A wire network of six cells at flux 1/8 per square

1 1 2 ·
1 3 4 4
1 3 5 4
6 3 4 4

Equal digits mark the unit squares of one cell, and thin wires follow the cells' outlines. With f = 1/8 flux quanta per square, bound the lowest eigenvalue λ of (−i d/ds − a)², where a is the vector potential along a wire and junctions are Kirchhoff. In a superconductor, λ sets the Little–Parks shift of Tc.

Bounds are rounded outwards (lower ones down, upper ones up). Percentages come from the printed bounds.

From the picture's lower left corner, the junctions are at A(2, 4), B(2, 3), C(3, 3), D(2, 2), E(0, 1), F(1, 1), G(2, 1), H(1, 0), I(2, 0). A ring of length P whose flux is δ from an integer costs at least (2πδ/P)². Share out each wire's kinetic energy among rings:

cells enclosed | wires | P | flux | level | share | share×level ≥
1 | AB AE BF EF | 10 | 1/2 | π²/100 | 1/6 | 0.0164
2 | AB AC BC | 4 | 1/8 | π²/256 | 1/3 | 0.0128
4 | BC BD CI DG′ GI | 12 | 5/8 | π²/256 | 1/2 | 0.0192
5 | DG DG′ | 4 | 1/8 | π²/256 | 1/3 | 0.0128
6 | EF EH FH | 4 | 1/8 | π²/256 | 1/6 | 0.0064
1, 2 | AC AE BC BF EF | 12 | 5/8 | π²/256 | 1/6 | 0.0064
3, 5 | BD BF DG′ FH GI HI | 10 | 1/2 | π²/100 | 1/6 | 0.0164
3, 6 | BD BF DG EF EH GI HI | 10 | 1/2 | π²/100 | 1/6 | 0.0164
1, 2, 3, 4, 5 | AC AE CI EF FH HI | 16 | 7/4 | π²/1024 | 1/6 | 0.0016
1, 2, 4, 5, 6 | AC AE BD BF CI DG EH FH GI | 22 | 3/2 | π²/484 | 1/6 | 0.0033
2, 3, 4, 5, 6 | AB AC BF CI EF EH HI | 16 | 11/8 | 9π²/4096 | 1/6 | 0.0036

No wire's shares may exceed 1 in all, and each wire collects share×level from every ring through it. The phase θ is for later.

wire | cells beside it | ℓ | θ = 2πf∫x dy | share used | cost per probability
AB | 1, 2 | 1 | −π/2 | 2/3 | 0.0164 + 0.0128 + 0.0036 = 0.0328
AC | 2 | 2 | −3π/4 | 1 | 0.0128 + 0.0064 + 0.0016 + 0.0033 + 0.0036 = 0.0277
AE | 1 | 5 | 0 | 2/3 | 0.0164 + 0.0064 + 0.0016 + 0.0033 = 0.0277
BC | 2, 4 | 1 | 0 | 1 | 0.0128 + 0.0192 + 0.0064 = 0.0384
BD | 3, 4 | 1 | −π/2 | 1 | 0.0192 + 0.0164 + 0.0164 + 0.0033 = 0.0553
BF | 1, 3 | 3 | −π/2 | 1 | 0.0164 + 0.0064 + 0.0164 + 0.0164 + 0.0033 + 0.0036 = 0.0625
CI | 4 | 6 | −3π | 1 | 0.0192 + 0.0016 + 0.0033 + 0.0036 = 0.0277
DG | 3, 5 | 1 | −π/2 | 2/3 | 0.0128 + 0.0164 + 0.0033 = 0.0325
DG′ | 4, 5 | 3 | −3π/4 | 1 | 0.0192 + 0.0128 + 0.0164 = 0.0484
EF | 1, 6 | 1 | 0 | 1 | 0.0164 + 0.0064 + 0.0064 + 0.0164 + 0.0016 + 0.0036 = 0.0508
EH | 6 | 2 | 0 | 2/3 | 0.0064 + 0.0164 + 0.0033 + 0.0036 = 0.0297
FH | 3, 6 | 1 | −π/4 | 2/3 | 0.0064 + 0.0164 + 0.0016 + 0.0033 = 0.0277
GI | 3, 4 | 1 | −π/2 | 1 | 0.0192 + 0.0164 + 0.0164 + 0.0033 = 0.0553
HI | 3 | 1 | 0 | 2/3 | 0.0164 + 0.0164 + 0.0016 + 0.0036 = 0.0380

The cheapest wire bounds the whole, so λ ≥ 0.0277, set by AC, AE, CI and FH. From above, London's trial state has constant modulus. If its phase winds (1, 0, 0, 1, 0, 0) times around the cells, its loop currents 2πj obey Kirchhoff's equations, with lengths as resistances and winding − flux as the source:

10j₁ − j₂ − 3j₃ − j₆ = 1 − 1/2
−j₁ + 4j₂ − j₄ = −1/8
−3j₁ + 8j₃ − 2j₄ − j₅ − j₆ = −3/8
−j₂ − 2j₃ + 12j₄ − 3j₅ = 1 − 5/8
−j₃ − 3j₄ + 4j₅ = −1/8
−j₁ − j₃ + 4j₆ = −1/8

Thus j ≈ (0.03353, −0.01881, −0.03785, 0.01624, −0.02853, −0.03233), and Σj×(right side) ≈ 0.04701. Times 4π², over the total length 29, this gives λ ≤ 0.06400. The windings (0, 0, 1, 1, 0, 0) give the next-lowest value, 0.1169.

Solving on each wire gives an exact count. The levels below k² number Σ⌊kℓ/π⌋ plus the negative pivots of the Hermitian matrix with diagonal Σ cot kℓ and off-diagonals −Σexp(iθ)/sin kℓ.

Here every kℓ is below π, so only the pivots count.

k | pivots, A to I | count
0.2362 | 6.52, 10.8, 2.85, 6.20, 6.03, 6.37, 4.51, 4.89, 0.00073 | 0
0.2363 | 6.52, 10.8, 2.84, 6.20, 6.03, 6.37, 4.51, 4.89, −0.0046 | 1

The count gives 0.055790 ≤ λ ≤ 0.055838. The rings reach 50% of that upper bound, and London's exceeds it by 15%.

The three methods at this and other fields:

flux f | rings' bound, best shares | λ | London's bound | windings
1/20 | 0.0216 | 0.0466 to 0.0467 | 0.0522 | (0, 0, 0, 0, 0, 0)
1/10 | 0.0402 | 0.0735 to 0.0736 | 0.0786 | (1, 0, 0, 1, 0, 0)
1/8 | 0.0298 | 0.055790 to 0.055838 | 0.0640 | (1, 0, 0, 1, 0, 0)
1/5 | 0.0231 | 0.0592 to 0.0593 | 0.0665 | (1, 0, 1, 1, 0, 0)
3/10 | 0.0465 | 0.0969 to 0.0970 | 0.118 | (1, 0, 1, 2, 0, 0)
2/5 | 0.0439 | 0.139 to 0.140 | 0.228 | (2, 0, 1, 3, 0, 0)
1/2 | 0.0668 | 0.142 to 0.143 | 0.271 | (2, 0, 2, 3, 0, 0)